Closed-form bounds for a C₂₂H₁₆ hydrocarbon with four hexagons in the Hubbard model

The molecule is C₂₂H₁₆, with the SMILES C=C1C=CC2=C3C=CC(=CC4=CC=CC=C4)C=C3C=CC2=C1. Its 22 carbons, numbered in that order, have one π orbital each, and the 25 bonds are 1–2–…–16, 17–18–19–20–21–22, 2–22, 5–21, 6–18, 9–17 and 11–16. The Hamiltonian is H = −t Σ hᵢⱼ + U Σ nᵢ↑nᵢ↓, where hᵢⱼ = Σσ (c†ᵢσ cⱼσ + h.c.) hops along a bond. Here t = 1 and U = 2.4, so energies are in units of t.

We bracket E₀, the lowest energy of this finite lattice model with 22 π electrons, from the bond graph and its spectrum. Working figures are rounded, while bounds come from interval arithmetic.

Bounds are rounded outwards (lower ones down, upper ones up), and working figures to the nearest. Gaps and percentages come from the printed bounds.

The graph is bipartite, with the 11 atoms 1, 3, 5, 7, 9, 11, 13, 15, 18, 20 and 22 on one sublattice and 11 on the other, so by Lieb's theorem the ground state has spin 0. Its adjacency matrix A has no zero eigenvalues, and the eigenvalues are ±x, where y = x² solves y¹¹ − 25y¹⁰ + 265y⁹ − … − 4 = 0. So x = 2.46485, 2.19545, 2.01227, 1.66841, 1.45530, 1.29133, 1.12364, 1, 0.91925, 0.60822 and 0.09324. Dropping the repulsion gives E₀ ≥ −2Σx ≥ −29.664.

Langer and Mattis's bound splits H − 13.2 by spin, into two copies of Tσ + 0.6Σsᵢ(nᵢσ − ½), where Tσ is one spin's hopping and sᵢ = 2nᵢ,−σ − 1 = ±1 is conserved. With s the diagonal matrix of those signs, each is at least −½tr√(A² + 0.36 − 0.6(As + sA)). Changing sign on one sublattice reverses only the last term, so by concavity it can be dropped:
E₀ ≥ 13.2 − tr√(A² + 0.36) ≈ 13.2 − 2(2.5368 + 2.2760 + 2.0998 + 1.7730 + 1.5741 + 1.4239 + 1.2738 + 1.1662 + 1.0977 + 0.8544 + 0.6072) = −20.1658, and the certified bound is E₀ ≥ −20.166.

Counting closed walks avoids the eigenvalues. From tr A² = 50, Jensen's inequality gives E₀ ≥ 13.2 − 22√(25/11 + 0.36) ≥ −22.497. The graph has 25 bonds, 35 two-bond paths, 47 three-bond paths, seven three-armed stars and four 6-cycles, so tr A⁴ = 2×25 + 4×35 = 190 and tr A⁶ = 2×25 + 12×35 + 6×47 + 12×7 + 12×4 = 884. The Gauss rule with these moments of y = x² has nodes at the roots of 140y² − 829y + 675, 0.9747 and 4.9468, with weights 14.8105 and 7.1895. It can only overestimate √(y + 0.36), whose fourth derivative is negative, so E₀ ≥ −20.473, which recovers 87% of the 2.331 that Jensen lost.

For upper bounds, let the two spins fill the negative levels of −A with opposite staggered potentials ±Δ. At Δ = 0.5, with ω = √(x² + Δ²), each eigenvalue ±x contributes −x²/ω to the hopping energy and Δ/ω to the total staggered moment.

x | eigenvalues | ω | x²/ω | Δ/ω
2.46485 | 2 | 2.5151 | 2.4156 | 0.1988
2.19545 | 2 | 2.2517 | 2.1406 | 0.2221
2.01227 | 2 | 2.0735 | 1.9528 | 0.2411
1.66841 | 2 | 1.7417 | 1.5982 | 0.2871
1.45530 | 2 | 1.5388 | 1.3763 | 0.3249
1.29133 | 2 | 1.3848 | 1.2042 | 0.3611
1.12364 | 2 | 1.2299 | 1.0266 | 0.4065
1.00000 | 2 | 1.1180 | 0.8945 | 0.4472
0.91925 | 2 | 1.0464 | 0.8076 | 0.4778
0.60822 | 2 | 0.7874 | 0.4698 | 0.6350
0.09324 | 2 | 0.5086 | 0.0171 | 0.9831

The hopping energy is −27.8066, and the moment per atom is m = 0.41679. Each atom's double occupancy is (1 − mᵢ²)/4, and uneven moments only lower the total, so this spin-density wave's repulsion is at most 13.2(1 − m²) ≈ 10.9070, and E₀ ≤ −16.899. A self-consistent unrestricted determinant reaches −17.030, with |n↑ − n↓| = 0.77 (1), 0.60 (10), 0.49 (22), 0.46 (17), 0.42 (3), 0.40 (8, 19, 20), 0.39 (4), 0.38 (7), 0.37 (12, 16), 0.35 (14), 0.32 (13, 15), 0.31 (2, 5), 0.30 (6), 0.29 (9), 0.28 (18, 21) and 0.27 (11) on the atoms in brackets.

The free determinant Φ can also be mixed with Σ(nᵢ↑ − ½)(nᵢ↓ − ½)Φ. Φ's bond orders pᵢⱼ = (sign A)ᵢⱼ are 0.687 (1–2), 0.474 (2–3), 0.517 (2–22), 0.774 (3–4), 0.525 (4–5), 0.551 (5–6), 0.488 (5–21), 0.531 (6–7), 0.491 (6–18), 0.764 (7–8), 0.500 (8–9), 0.594 (9–10), 0.550 (9–17), 0.509 (10–11), 0.569 (11–12), 0.691 (12–13), 0.648 (13–14), 0.648 (17–18), 0.483 (18–19), 0.793 (19–20), 0.481 (20–21) and 0.656 (21–22) up to symmetry. Before rounding, they have Σp⁴ = 3.7485 over all pairs and Σp³ = 5.6569 over bonds. By Wick's theorem the new state has norm² v = (22 + 2×3.7485)/16 = 1.8436, and lies (29.6639 + 2×5.6569)/(4v) = 5.5568 above Φ. This two-state mixture has about −16.4639 + 2.7784 − √(2.7784² + 5.76v), and gives E₀ ≤ −17.967.

With the two-state mixture, −20.166 ≤ E₀ ≤ −17.967, a gap of 12% of that state's binding energy from separate atoms. Redoing the closed-form constructions at other U, with Δ retuned (to 0, the free determinant, for U ≤ 1), gives:

U | E₀ ≥ | ≤ spin-density wave | ≤ two-state mixture | gap to the best of these
0.5 | −27.165 | −26.913 | −26.995 | 0.63%
1 | −25.006 | −24.163 | −24.477 | 2.2%
2 | −21.392 | −18.823 | −19.770 | 8.2%
4 | −16.231 | −11.474 | −10.986 | 41%
8 | −10.528 | −6.106 | 5.903 | 72%
16 | −5.925 | −3.106 | 39.214 | 91%